Moment bounds for a dimer of corner-sharing t₂g ions with seven electrons

The cluster has six orbitals and seven electrons, with model parameters in eV:
- ions A and B: orbitals xz, yz and xy at ε = 0, with xz raised by 1; U = 1.5, J = 0.3
Each atom has Σ εᵢnᵢ + U Σ nᵢ↑nᵢ↓, plus Kanamori's (U − 5J/2)nᵢnⱼ − 2J Sᵢ·Sⱼ + J(c†ᵢ↑c†ᵢ↓cⱼ↓cⱼ↑ + h.c.) for each pair of its orbitals. The hopping −t Σσ (c†ᵢσ cⱼσ + h.c.) has t = 0.4 for A(xz)–B(xz) and A(yz)–B(yz).

E(S) is this finite model's lowest energy with total spin S, measured from 8.72 eV, the rounded minimum without hopping. Do high-degree operators on single atoms or bilinears between atoms give the better lower bound?

Bounds are rounded outwards (lower ones down, upper ones up, after a tiny safety margin that can shift even round values). Gaps and percentages come from the printed numbers.

Writing n(s) for n electrons with spin s, the interacting atoms have these lowest energies at and near their fillings:
- A and B: 2(0) at 1.2; 2(1) at 0.6; 3(1/2) at 2.956; 3(3/2) at 2.8; 4(0) at 5.924; 4(1) at 6.1; 5(1/2) at 10

Without hopping, a lowest state has 3(3/2) on A and 4(0) on B, at 2.8 + 5.924. With it, numerical eigenvectors give E(1/2) ≤ −0.34038, E(3/2) ≤ −0.42605 and E(5/2) ≤ −0.21999. For certified lower bounds we minimize ⟨H⟩ over symmetric moments that make ⟨X†Y⟩ positive semidefinite for X and Y in one list for the whole cluster, in a state annihilated by Σnᵢ − 7, by the total Sᶻ − S and S⁺, and by operators that lead to an impossible sector. The list always has 1, c, c† and the bilinears within each atom.

One route adds the bilinears between atoms, which gives the D, Q and G conditions. The other makes each interacting atom's density matrix positive, and adds the spin-½ parts of its cubic operators c†cc and quintic ones c†c†ccc, with adjoints, in which just one orbital, a hopping one, appears an odd number of times. For example, with A's orbitals numbered in order, the commutator of c₁↑ with that atom's energy is c₁↑ + 1.5n₁↓c₁↑ + 0.6n₂↑c₁↑ + 0.9n₂↓c₁↑ − 0.3S⁻₂c₁↓ + 0.3c†₁↓c₂↓c₂↑ + 0.6n₃↑c₁↑ + 0.9n₃↓c₁↑ − 0.3S⁻₃c₁↓ + 0.3c†₁↓c₃↓c₃↑. Spin dressing adds Sᶻc↑ + S⁻c↓, with an ion's spin and another atom's hopping electron.

constraints | moments for each S | seconds | E(1/2) ≥ | E(3/2) ≥ | E(5/2) ≥ | gap/|E(3/2)|
atomic density matrices | 138, 138, 138 | 0.4 | −1.421 | −0.821 | −0.22001 | 93%
those + cubic | 278, 278, 278 | 1.2 | −0.642 | −0.5243 | −0.22001 | 23%
those + cubic + quintic | 1646, 1646, 1646 | 32 | −0.604 | −0.4834 | −0.22001 | 13%
DQG | 114, 114, 114 | 0.3 | −0.508 | −0.4519 | −0.22001 | 6.1%
DQG + atomic density matrices | 174, 174, 174 | 0.8 | −0.500 | −0.4513 | −0.22001 | 5.9%
both routes | 1654, 1654, 1654 | 34 | −0.3991 | −0.42692 | −0.22001 | 0.20%
both + spin dressing | 1807, 1807, 1807 | 48 | −0.3940 | −0.42678 | −0.22001 | 0.17%

For the quartet, which hopping takes down to −0.426 eV, the atomic route leaves 2.2 times the gap that DQG does. The trial states put the doublet 85.67 meV above the quartet, and the table proves at least 32.05 meV. These are some uncertified optimal moments for S = 3/2, each rounded on its own, where a hop is Σσ (c†c + h.c.).

mean of | first row | with cubic | DQG | last row | trial state, symmetrized
electrons in A(xz) | 1.000 | 0.755 | 0.528 | 0.527 | 0.522
electrons in A(yz) | 1.500 | 1.448 | 1.488 | 1.490 | 1.492
electrons in A(xy) | 1.000 | 1.296 | 1.484 | 1.484 | 1.487
spin squared on A | 2.675 | 2.145 | 1.634 | 1.629 | 1.619
hop A(xz)–B(xz) | 1.800 | 0.912 | 0.688 | 0.707 | 0.703
hop A(yz)–B(yz) | 1.000 | 1.025 | 0.880 | 0.939 | 0.938
spin product of A and B | −0.800 | −0.270 | 0.241 | 0.246 | 0.256

Scaling every hopping changes the comparison as follows, leaving out S = 5/2 (within 1 meV throughout) and rows with a trial energy above −0.005 eV.

S | factor | E(S) ≤ | with cubic | gap | DQG | gap
1/2 | 0.5 | −0.0389 | −0.224 | 476% | −0.168 | 332%
1/2 | 2 | −1.5386 | −1.726 | 12% | −1.6118 | 4.8%
1/2 | 4 | −4.4826 | −4.5233 | 0.91% | −4.5100 | 0.61%
3/2 | 0.25 | −0.0308 | −0.0433 | 41% | −0.0739 | 140%
3/2 | 0.5 | −0.1297 | −0.1705 | 31% | −0.1720 | 33%
3/2 | 2 | −1.3077 | −1.3992 | 7.0% | −1.3129 | 0.40%
3/2 | 4 | −3.5682 | −3.6028 | 0.97% | −3.5693 | 0.031%